Temple's bound for an electron and 7 charges in a centred squashed octahedron

Centre 1 (charge 1) is at (0,0,0); centres 2–5 (charge −0.1) are at height z = 0, 4 from the z axis, at azimuths 0°, 90°, 180° and 270°; centre 6 (charge −0.1) is at (0,0,3.2); centre 7 (charge −0.1) is at (0,0,−3.2). They are held fixed. An electron in ℝ³, at distances r₁, …, r₇ from them, has H = −½Δ − 1/r₁ + 0.1/r₂ + … + 0.1/r₇ in atomic units. We enclose its ground energy E from a trial function's mean ⟨H⟩ and variance σ².

Bounds are rounded outwards (lower ones down, upper ones up), and gaps come from the printed numbers. Each basis's ⟨H⟩ and Eckart's numerator are rounded up, and ρ and Eckart's denominator down.

The point group D₄h makes the sites within {2–5} and {6,7} equivalent. The distances, which the sums use unrounded, are
site | to 1 | to 2 | to 3 | to 4 | to 5 | to 6 | to 7 | others' charge/distance, summed | ⟨H⟩ in its 1s orbital
1 | 0 | 4 | 4 | 4 | 4 | 3.2 | 3.2 | −0.163 | −0.338
2 | 4 | 0 | 5.66 | 8 | 5.66 | 5.12 | 5.12 | 0.163 | –
6 | 3.2 | 5.12 | 5.12 | 5.12 | 5.12 | 0 | 6.4 | 0.219 | –

The ground state has no node, so the group leaves it unchanged, and all trial functions below are invariant too. If ρ is at most the next level of that symmetry, then ⟨(H−E)(H−ρ)⟩ ≥ 0, so E ≥ ⟨H⟩ − σ²/(ρ − ⟨H⟩) once ⟨H⟩ < ρ. Birman–Schwinger with N Sturmian shells on each of the 7 sites and a bounded tail certifies these floors under the first three such levels:
N | lowest | second | third | time
2 | −0.451 | −0.0559 | −0.0556 | 10 ms
4 | −0.377 | −0.0388 | −0.0201 | 20 ms
6 | −0.356 | −0.0362 | −0.0139 | 30 ms
8 | −0.348 | −0.0347 | −0.0133 | 50 ms
12 | −0.343 | −0.0334 | −0.0128 | 0.3 s
14 | −0.3410 | −0.03294 | −0.01254 | 0.8 s
So take ρ = −0.033.

As a first trial function u, add up
2e^(−0.06r₁²) + 9e^(−0.3r₁²) + 10e^(−2r₁²).
With T = −½Δ and V = T − H, normalized u has ⟨T⟩ = 0.374, ⟨V⟩ = 0.697, ‖Tu‖² = 0.597, 2⟨Tu,Vu⟩ = 1.483 and ⟨V²⟩ = 1.196. So ⟨H⟩ is in [−0.324, −0.323] and σ² = ‖Hu‖² − ⟨H⟩² ≈ 0.597 − 1.483 + 1.196 − 0.105, from unrounded integrals, is at most 0.206, which gives E ≥ −0.324 − 0.206/0.29 ≥ −1.04.

Now give each site Gaussians with exponents 0.015×2.5ʲ, j = 0–31 for s, 1–10 for p, 1–6 for d and 2–4 for f, and keep their combinations of that symmetry; the interval integrals take 8.4 s. Temple uses the Ritz vector, and Lehmann's bound is Temple's maximized over the basis, which grows in j or in angular momentum, whichever gives the smaller σ². The split is the percentage of σ² within 0.15 of a site, from 0.15 to 1.5, and beyond 1.5 (uncertified).
basis | size | ⟨H⟩ | σ² ≤ | split | Temple | Lehmann | its gap/(−E)
s, j≤3 | 12 | −0.2706 | 0.217 | 39/53/8 | −1.184 | −0.397 | 37%
s, j≤6 | 21 | −0.3356 | 0.212 | 87/13/<1 | −1.037 | −0.390 | 16%
s, j≤10 | 33 | −0.3381 | 0.0452 | 99/1/<1 | −0.487 | −0.377 | 12%
s, j≤15 | 48 | −0.3382 | 0.00481 | 99/1/<1 | −0.354 | −0.350 | 3.5%
s, j≤20 | 63 | −0.33820 | 0.000514 | 94/4/2 | −0.3399 | −0.3398 | 0.47%
s, j≤25 | 78 | −0.338201 | 8.02×10⁻⁵ | 65/25/10 | −0.33847 | −0.33845 | 0.074%
s, j≤31 | 96 | −0.3382017 | 3.38×10⁻⁵ | 16/59/25 | −0.338313 | −0.338296 | 0.028%
sp, j≤31 | 116 | −0.3382098 | 1.24×10⁻⁵ | 31/39/30 | −0.338251 | −0.338245 | 0.010%
spd, j≤31 | 140 | −0.3382116 | 5.72×10⁻⁶ | 58/14/28 | −0.338231 | −0.338230 | 0.0054%
spdf, j≤31 | 149 | −0.3382118 | 4.95×10⁻⁶ | 65/12/23 | −0.338229 | −0.338228 | 0.0048%
In the last row Temple's bound is 4.95×10⁻⁶/0.305 ≈ 1.6×10⁻⁵ under ⟨H⟩, and beats the Sturmian floor −0.3410.

Raising the top exponent from 143 to 13970 divides σ² by 9.4 and lifts Temple's bound by 0.13, while the unrounded ⟨H⟩ moves by 1×10⁻⁵. A missing cusp costs variance in proportion to (charge × ψ)² at the site. The best ψ has |ψ| = 0.56 at {1}, |ψ| = 0.0096 at {2–5} and |ψ| = 0.021 at {6,7}, which, counting every site, predicts shares of 100%, <1% and <1%; within 0.15 of the sites, the row s, j≤15 has 100%, <1% and <1%. In the row s, j≤3, Lehmann's vector cuts Temple's error, measured from −0.3382118, 14-fold although only 6% of it is the wanted state; 93% is the last row's second Ritz state, at −0.0314.

Leaving out some of the 149 functions moves the two unrounded bounds as follows:
left out | ⟨H⟩ rises by | Lehmann falls by
j>10 | 1.2×10⁻⁵ | 0.035
exponents up to 0.0375 | 4.8×10⁻⁷ | 3.2×10⁻⁷
p | 3.2×10⁻⁶ | 2.6×10⁻⁵
d | 1.8×10⁻⁶ | 1.6×10⁻⁵
f | 1.9×10⁻⁷ | 1.7×10⁻⁶
those on {1} | 0.055 | 0.061
those on {2–5} | 1.6×10⁻⁵ | 9.8×10⁻⁵
those on {6,7} | 1.0×10⁻⁵ | 0.00016

With ρ = −0.0559 from N = 2, Temple's last gap would be 1.8×10⁻⁵ in place of 1.6×10⁻⁵. Lehmann's method with two levels under ρ = −0.0126 gives E ≥ −0.338227. Its floor for the second level of this symmetry, with the second Ritz value, puts that level in [−0.03212, −0.03136], which is [0.30609, 0.30687] above E. By Eckart's inequality, at most (⟨H⟩ − E)/(ρ − E) ≤ 1.6×10⁻⁵/0.305 ≤ 5.3×10⁻⁵ of the last Ritz vector's squared norm lies outside the true state. Altogether −0.338227 ≤ E ≤ −0.3382118.